Ground-state positivity for a compass model in a field on an open chain of four sites

Each site has a spin ½ with Pauli matrices X, Y, Z, and a string is a product of these. Without a trial state, bound ⟨O⟩ from below in every ground state, for
  (a) H = −X₁X₂ − Z₂Z₃ − X₃X₄ − X₁ − X₂ − X₃ − X₄
    O = X₁X₂
  (b) H = 3Z₁Z₂ + 3X₂X₃ + 3Z₃Z₄ − 2Z₁ − 2Z₂ − 2Z₃ − 2Z₄
    O = −Z₃Z₄
  (c) H = −4Z₁Z₂ − 4X₂X₃ − Z₃Z₄ − X₁ − 2X₂ − X₃ − X₄
    O = X₂X₃

Lower bounds are rounded down. Percentages come from the rounded numbers as printed.

(a) No operator A can lower a ground state's energy E₀, so ⟨A†[H, A]⟩ = ⟨A†(H − E₀)A⟩ ≥ 0. Write Re for the Hermitian part. A commutator with H has mean 0 in any eigenstate. Take
  A₁ = Y₁ + iZ₁
    [H, A₁] = −2iZ₁X₂ − 2Y₁X₂ − 2iZ₁ − 2Y₁
    Re(A₁†[H, A₁]) = −4 + 4X₁X₂ − 4X₂ + 4X₁
  A₂ = 3Y₂ + 6iX₁Z₂ + iX₂Z₃ + 2X₁Y₂
    [H, A₂] = −10iX₁Z₂ − 10Y₂ − 10iZ₂ + 6iX₂Z₃ + 4iX₁X₂Z₃ − 2X₂Y₃X₄ − 12X₁Y₂ − 2X₂Y₃
    Re(A₂†[H, A₂]) = −108 + 110X₁X₂ + 122X₂ + 16Z₂Z₃ + 12X₁Z₂Z₃ + 2X₃X₄ − 112X₁ + 2X₃ − 12X₁Y₂Y₃X₄ − 12X₁Y₂Y₃
  i[H, X₁Y₂Z₃]/2 = Z₂Z₃ − X₁X₂ − X₁Y₂Y₃X₄ + X₁Z₂Z₃ − X₁Y₂Y₃, whose mean is 0
Let W = 61Re(A₁†[H, A₁]) + 2Re(A₂†[H, A₂]) − 24(i[H, X₁Y₂Z₃]/2), and compare it with O term by term:
operator | coefficient in W | in 488·O
X₁X₂ | 61·4 + 2·110 − 24·(−1) = 488 | 488
X₂ | 61·(−4) + 2·122 = 0 | 0
X₁ | 61·4 + 2·(−112) = 20 | 0
Z₂Z₃ | 2·16 − 24 = 8 | 0
X₁Z₂Z₃ | 2·12 − 24 = 0 | 0
X₃X₄ | 2·2 = 4 | 0
X₃ | 2·2 = 4 | 0
X₁Y₂Y₃X₄ | 2·(−12) − 24·(−1) = 0 | 0
X₁Y₂Y₃ | 2·(−12) − 24·(−1) = 0 | 0
1 | 61·(−4) + 2·(−108) = −460 | 0
So 488·O = W + 460 − 20X₁ − 8Z₂Z₃ − 4X₃X₄ − 4X₃. As ⟨W⟩ ≥ 0 and no string's mean exceeds 1 in size, ⟨O⟩ ≥ (460 − 20 − 8 − 4 − 4)/488 = 53/61 ≥ 0.8688.

Numerically (uncertified) the mean is 0.970, of which the bound proves 90%.

(b) Take
  A₁ = 2X₃ − iY₃Z₄ + X₃Z₄
    [H, A₁] = 6X₂Z₃Z₄ + 8iY₃Z₄ − 6X₃ − 2iY₃ + 4X₃Z₄
    Re(A₁†[H, A₁]) = −16 − 6X₂X₃ − 20Z₃Z₄ + 4Z₄
Let W = Re(A₁†[H, A₁]):
operator | in W | in 20·O
Z₃Z₄ | −20 | −20
X₂X₃ | −6 | 0
Z₄ | 4 | 0
1 | −16 | 0
So 20·O = W + 16 + 6X₂X₃ − 4Z₄. Thus ⟨O⟩ ≥ (16 − 6 − 4)/20 = 3/10 = 0.3.

Numerically the mean is 0.555, of which the bound proves 54%.

(c) Squares have nonnegative means in any state. Take
  A₁ = 2Z₁ + 2Z₂Z₃Z₄ − 5iY₂ + 6Z₂X₃
    [H, A₁] = −20Z₂ + 40Z₁X₂ − 40Z₂X₃ + 48iY₂ + 8iY₂Z₃Z₄ − 8iZ₂Y₃Z₄ + 4iY₁ + 24iY₂X₃ + 4iZ₂Z₃Y₄
    Re(A₁†[H, A₁]) = −480 + 160Z₁Z₂ − 32Z₃Z₄ + 340X₂ − 256X₃ + 488X₂X₃ − 80Z₁Z₂X₃ + 8X₁ − 20Y₁Y₂ + 8X₄ + 96X₂Z₃Z₄ + 24Y₃Y₄
  A₂ = Z₃ + Z₁Z₂Z₃ + Z₄ + 2X₂Z₃ − 3iY₃
    [H, A₂] = −6Z₃ − 12iZ₁Y₂Z₃ + 2iZ₁Z₂Y₃ + 12iX₂Y₃ + 18iY₃ − 24X₂Z₃ + 6X₃Z₄ + 2iY₁Z₂Z₃ + 2iY₄
    Re(A₂†[H, A₂]) = −108 + 12Z₁Z₂ + 20Z₁Z₂X₃ + 120X₂X₃ + 68X₃ − 84X₂ + 12Z₃Z₄ − 24X₂Z₃Z₄ + 2X₁ + 2X₄ + 4Y₁Y₂ − 6Y₃Y₄
  A₃ = 9 − 13X₂X₃ − 8iZ₁Y₂X₃
    A₃†A₃ = 314 − 234X₂X₃ − 208Z₁Z₂
Let W = Re(A₁†[H, A₁]) + 4Re(A₂†[H, A₂]) + A₃†A₃:
operator | in W | in 734·O
X₂X₃ | 488 + 4·120 − 234 = 734 | 734
Z₁Z₂ | 160 + 4·12 − 208 = 0 | 0
Z₃Z₄ | −32 + 4·12 = 16 | 0
X₂ | 340 + 4·(−84) = 4 | 0
X₃ | −256 + 4·68 = 16 | 0
Z₁Z₂X₃ | −80 + 4·20 = 0 | 0
X₁ | 8 + 4·2 = 16 | 0
Y₁Y₂ | −20 + 4·4 = −4 | 0
X₄ | 8 + 4·2 = 16 | 0
X₂Z₃Z₄ | 96 + 4·(−24) = 0 | 0
Y₃Y₄ | 24 + 4·(−6) = 0 | 0
1 | −480 + 4·(−108) + 314 = −598 | 0
So 734·O = W + 598 − 16Z₃Z₄ − 4X₂ − 16X₃ − 16X₁ + 4Y₁Y₂ − 16X₄. Thus ⟨O⟩ ≥ (598 − 16 − 4 − 16 − 16 − 4 − 16)/734 = 263/367 ≥ 0.7166.

Numerically the mean is 0.852, of which the bound proves 84%.